Ground-state energy of a 4:1 mixture of parallel dipoles with Z = 1 and 8 in 2 dimensions

Classical parallel dipoles of the species P and Q, with moments Z = 1 and 8, fill a plane in the proportions 4:1. The pair energy is Z_i Z_j/r³. The dipoles are normal to the plane, and there is one per unit area on average. Bound E₀, the infimum of the energy per formula unit P₄Q over all periodic arrangements, with any cell.

Bounds are rounded outwards (lower ones down, upper ones up). Gaps and other differences come from the printed bounds.

Write 1/r³ = (2/√π) ∫ √τ exp(−τr²) dτ. Each Gaussian is nonnegative and so is its transform, so it contributes at least the larger of 0 and ½[(144/5)π/τ − 68], from the mean density and ΣZ² = 68. They cross at τ = (36/85)π. Integrating gives Onsager's smearing bound, E₀ ≥ (4π/3) × 68 × (36/85)^(3/2) ≥ 78.5.

A crystal with the energy ε per particle at density 1 has ερ^(3/2) at density ρ. Coexisting crystals at equal pressure then have the mean energy ⟨ε^(2/5)⟩^(5/2), so the table gives ε^(2/5). It has the pure crystals and the best compounds tried (overall or for this composition), whose free parameters are tuned within a range.
formula | structure type | if unmixed | change | value, at most
P | triangular | – | – | 1.816362
Q | triangular | – | – | 9.586815
PQ | checkerboard | 5.701589 | −0.070 | 5.631502
P₂Q | double rows (b/a = 2.44) | 4.406513 | −0.078 | 4.328155
P₂Q | centred honeycomb | 4.406513 | −0.069 | 4.337037
P₃Q | centred kagome | 3.758975 | −0.032 | 3.727051
P₄Q | squares in squares | 3.370453 | −0.067 | 3.303016
P₆Q | triangles in triangles | 2.926427 | −0.033 | 2.893772
The lowest combination with the right composition is P₄Q, with E ≤ 99.140. Here P₄Q is p4mm with a = 2.236, Q at (0, 0), P at (0.233, 1/2).

More generally, replace each pair energy by a smooth h_ij(r) that is no larger. If the matrix of Fourier transforms ĥ_ij(k) is positive semidefinite, the sum of h over all pairs and self-pairs is a sum of squares over k, so keeping k = 0 alone gives E₀ ≥ [Σ n_i n_j ĥ_ij(0)/5 − Σ n_i h_ii(0)]/2, where n = 4, 1. A semidefinite program takes h_ij as a Gaussian-smoothed pair energy plus a polynomial in r² times a Gaussian, and interval arithmetic verifies it. Its dual is the relaxed optimum, a set of neighbour shells (uncertified, and counted only above 0.02 neighbours) that no crystal need have. The table has the nearest shell of each kind of pair. Gaps are relative to the size of the upper bound.
method | P around P | Q around P | Q around Q | lower bound | gap | seconds (per Gaussian width)
Gaussians | – | – | – | 78.5 | 21% | –
degree 3 | 3.25 at 0.87 | 3.55 at 1.39 | – | 97.50 | 1.7% | 0.5
degree 7 | 2.96 at 0.87 | 2.34 at 1.28 | 8.13 at 2.48 | 98.447 | 0.70% | 1.2
degree 15 | 2.98 at 0.87 | 2.27 at 1.27 | 6.02 at 2.40 | 98.517 | 0.63% | 1.8
degree 25 | 2.97 at 0.87 | 2.27 at 1.27 | 6 at 2.40 | 98.519 | 0.63% | 3.6
So 98.519 ≤ E₀ ≤ 99.140. For comparison, P₄Q has 2 P around P at 0.84, 2 Q around P at 1.23 and 4 Q around Q at 2.24.

Do the species mix? For one species with Z = 1 at density 1, the same method proves an energy ε of at least 4.4463725 per particle. By scaling, a fully separated state, whatever its crystals, has E ≥ 5[Σ n (Z²ε)^(2/5)/5]^(5/2) ≥ 104.277, and the pure crystals above give E ≤ 104.278. The combination above is lower, so mixing saves between 5.137 and 5.759 per formula unit.